Three different atoms in a one-dimensional trap

Atoms A, B and C of masses 6, 3 and 2 move on a continuous line, each in a harmonic trap with ħ = ω = 1. Pairs repel by gδ(x − x′), with g(AB) = 1, g(AC) = 3 and g(BC) = 3. E is the third level of even parity of the internal motion, without the centre of mass's ½.

Bounds are rounded outwards (lower ones down, upper ones up). Gaps come from the printed numbers.

In mass-scaled coordinates this is a plane oscillator, where a pair of reduced mass μ makes a δ line of strength γ = g√μ: 1√2 = 1.4142 for AB, 3√(3/2) = 3.6742 for AC and 3√(6/5) = 3.2863 for BC. Each ordering fills a wedge of angle φ, with cos²φ = 2 × (3/2)/6² = 1/12 (73.22°) for BAC, cos²φ = 2 × (6/5)/3² = 4/15 (58.91°) for ABC and cos²φ = (3/2) × (6/5)/2² = 9/20 (47.87°) for ACB. Free levels are 1, 3, 3, 3, 5, 5, 5, 5, …, and hard cores on all three pairs give 1 + 180°/47.87° in ACB, so 3 ≤ E ≤ 4.761.

In the free states with (2, 0), (1, 1) and (0, 2) quanta along and across AB, √π V = 1.4142 × [[1, 0, 0], [0, 0, 0], [0, 0, 1/2]] + 3.6742 × [[41/96, −0.1466, 11/96], [−0.1466, 11/48, 0.3420], [11/96, 0.3420, 27/32]] + 3.2863 × [[17/50, 0.0625, 22/75], [0.0625, 44/75, −0.3752], [22/75, −0.3752, 43/75]] ≈ [[4.101, −0.333, 1.385], [−0.333, 2.770, 0.024], [1.385, 0.024, 5.691]], with eigenvalues 2.630, 3.433 and 6.499, so first order estimates 3 + 3.433/√π = 4.937, beyond even the hard-core value.

Weinstein weakens each line by letting it act on only n Hermite modes. With G their free resolvent, each negative eigenvalue of 1/γ + G(ε) is a level lifted above ε. Take ε = 3.29 and the mode exp(−x²/2), which leaves 2.79 for the motion across. On one line G = Γ(−1.145)/2Γ(−0.645) = −0.8577. Between lines √π G = Σⱼ C(2j, j) 4⁻ʲ cos²ʲφ/(2j + 1 − ε):
AB and AC: −1/2.29 − (1/24)/0.29 + (1/384)/1.71 + (5/27648)/3.71 + 1.32×10⁻⁵/5.71 + …, so the whole series gives G = −0.3265
AB and BC: −1/2.29 − (2/15)/0.29 + (2/75)/1.71 + (4/675)/3.71 + (14/10125)/5.71 + …, so G = −0.4959
AC and BC: −1/2.29 − (9/40)/0.29 + (243/3200)/1.71 + (729/25600)/3.71 + 0.0112/5.71 + …, so G = −0.6531.
On AB, AC and BC, 1/γ + G = [[0.7071 − 0.8577, −0.3265, −0.4959], [−0.3265, 0.2722 − 0.8577, −0.6531], [−0.4959, −0.6531, 0.3043 − 0.8577]], with eigenvalues −1.48, −0.022 and 0.211. Of four free levels under 3.29, two can stay, so E ≥ 3.29. At 3.34, [[0.003, −0.309, −0.452], [−0.309, −0.432, −0.583], [−0.452, −0.583, −0.400]] lifts one of four, too few.

Rayleigh–Ritz with polynomials in each wedge's polar coordinates gives upper bounds. Gaps are relative to the shift from 3, about 1.12.
n | trial functions | lower | upper | gap | time
1 | hard cores | 3.29 | 4.77 | 132% | 70 ms
2 | 19 | 4.10 | 4.22 | 11% | 70 ms
4 | 61 | 4.11951 | 4.11988 | 0.033% | 80 ms
8 | 127 | 4.119781 | 4.119858 | 0.0069% | 0.13 s
16 | 271 | 4.119834 | 4.119858 | 0.0021% | 0.25 s
32 | 433 | 4.1198497 | 4.1198570 | 0.00065% | 0.62 s
So 4.1198497 ≤ E ≤ 4.1198570. Eight modes give 3.958 without AB (whose trial ⟨V⟩ is 0.076), 3.678 without AC (whose trial ⟨V⟩ is 0.260) and 3.905 without BC (whose trial ⟨V⟩ is 0.177).

The same methods enclose the other low levels of this symmetry.
level | free | bounds (lower at n = 8) | all cores hard
lowest | 1 | [2.7027, 2.7041] | 1 + 180°/73.22° ≈ 3.458 in BAC
second | 3 | [3.573191, 3.573225] | 1 + 180°/58.91° ≈ 4.056 in ABC
fourth | 3 | [4.5803, 4.5846] | 3 + 180°/73.22° ≈ 5.458 in BAC
fifth | 5 | [5.313236, 5.313250] | 1 + 360°/73.22° ≈ 5.917 in BAC
sixth | 5 | [5.535964, 5.536062] | 3 + 180°/58.91° ≈ 6.056 in ABC

Scaling all couplings:
g(AB), g(AC), g(BC) | lower at n = 16 | upper
0.1, 0.3, 0.3 | 3.1828808 | 3.1828826
0.5, 1.5, 1.5 | 3.742679 | 3.742714
2, 6, 6 | 4.4133006 | 4.4133059
10, 30, 30 | 4.6871373 | 4.6871379